Critical couplings of the well r⁴e^(−r²), from Birman–Schwinger traces

In the continuum in three dimensions, H = −∇² − g v(r) (ħ = 1, mass ½), with v(r) = r⁴e^(−r²). Bound states with ℓ = 0 appear at couplings g₁ < g₂ < …. Bound the first two from the sums Tₙ = Σⱼ gⱼ⁻ⁿ, then repeat for ℓ = 1 and for ℓ = 2.

Bounds are rounded outwards (lower ones down, upper ones up). Percentages come from the printed numbers.

At zero energy the radial function is f, with f″ + 2f′/r = −g v f and f(0) = 1. It decays when the Jost function D(g) = f(∞) vanishes. Expanding f = Σ(−g)ⁿfₙ gives f₀ = 1 and fₙ₊₁(r) = ∫₀^r s v(s) [1 − s/r] fₙ(s) ds, and these nested integrals were enclosed with piecewise Taylor polynomials in 0.2 s. With D = Σ(−g)ⁿdₙ:

d₁ = ∫ r v dr = 1
d₂ ≈ 0.1352669, d₃ ≈ 0.007135345, d₄ ≈ 0.0002001169

Decimals are shown rounded, and later steps use unrounded values. D is the determinant Π(1 − g/gⱼ) of a positive kernel, so T₁ = d₁, T₂ = d₁T₁ − 2d₂, and so on by Newton's identities:

T₂ ≈ 1.000000 − 0.2705338 ≈ 0.7294662
T₃ ≈ 0.7294662 − 0.1352669 + 0.02140604 ≈ 0.6156053
T₄ ≈ 0.6156053 − 0.09867264 + 0.007135345 − 0.0008004676 ≈ 0.5232675

Positivity means Tₙ^(−1/n) < g₁ < Tₙ₋₁/Tₙ. By Bonferroni's inequalities, the first zero of D cut off at order n is a lower bound for odd n and an upper one for even n. A validated node count gives 1.1757763 < g₁ < 1.1757764, and brackets give each printed bound's relative error, from the middle of that interval.

n | Tₙ^(−1/n) | Tₙ₋₁/Tₙ | zero at order n
1 | 1.00 (15%) | none | 1.00 (15%)
2 | 1.1708 (0.42%) | 1.38 (17%) | 1.193 (1.5%)
3 | 1.17552 (0.022%) | 1.1850 (0.78%) | 1.17524 (0.046%)
4 | 1.175761 (0.0013%) | 1.17647 (0.059%) | 1.175788 (0.00099%)

Four traces also define a 2×2 Ritz problem, (T₁ − gT₂)(T₃ − gT₄) = (T₂ − gT₃)², or g² − 27.12059g + 30.51233 = 0. Its roots G₁ ≈ 1.1760603 and G₂ ≈ 25.945 give g₁ ≤ 1.17607, 2.4 times closer than T₃/T₄, and g₂ ≤ 26.0. Taking G₂⁻⁴ ≈ 2.21×10⁻⁶ out of T₄ gives g₁ ≥ 1.175762, barely above 1.175761. Taking G₁⁻² ≈ 0.72300 out of T₂ gives g₂ ≥ 12.4, which is 11% below the node count's g₂ ≈ 13.897.

For ℓ = 1, the kernel is [1 − (s/r)³]/3:
d₁ = ∫ r v dr/3 = 1/3 ≈ 0.3333333
d₂ ≈ 0.03043957, d₃ ≈ 0.001271653, d₄ ≈ 0.00003028849
T₂ ≈ 0.11111111 − 0.06087914 ≈ 0.05023197
T₃ ≈ 0.01674399 − 0.01014652 + 0.003814960 ≈ 0.01041243
T₄ ≈ 0.003470809 − 0.001529040 + 0.0004238845 − 0.0001211540 ≈ 0.002244500
Then g² − 52.02888g + 218.9864 = 0, so 4.5944 ≤ g₁ ≤ 4.620 and, from T₂, 17.2 ≤ g₂ ≤ 47.5.

For ℓ = 2, the kernel is [1 − (s/r)⁵]/5:
d₁ = ∫ r v dr/5 = 1/5 = 0.2
d₂ ≈ 0.01362421, d₃ ≈ 0.0004659379, d₄ ≈ 9.554539×10⁻⁶
T₂ ≈ 0.04000000 − 0.02724842 ≈ 0.01275158
T₃ ≈ 0.002550316 − 0.002724842 + 0.001397814 ≈ 0.001223288
T₄ ≈ 0.0002446576 − 0.0001737302 + 0.00009318758 − 0.00003821815 ≈ 0.0001258968
Then g² − 87.93500g + 753.1426 = 0, so 9.441 ≤ g₁ ≤ 9.62 and, from T₂, 22.7 ≤ g₂ ≤ 78.4.

In these two cases node counts give g₁ ≈ 4.5971 and 9.4672, and g₂ ≈ 20.928 and 29.418, so g₂/g₁ goes from 11.8 to 4.55 and 3.11. Bargmann's 1/T₁ now falls short of g₁ by 35% and 47%, and T₂^(−1/2) by 2.9% and 6.5%. Since 9.62 < 12.4, the first ℓ = 2 level binds before the second ℓ = 0 level.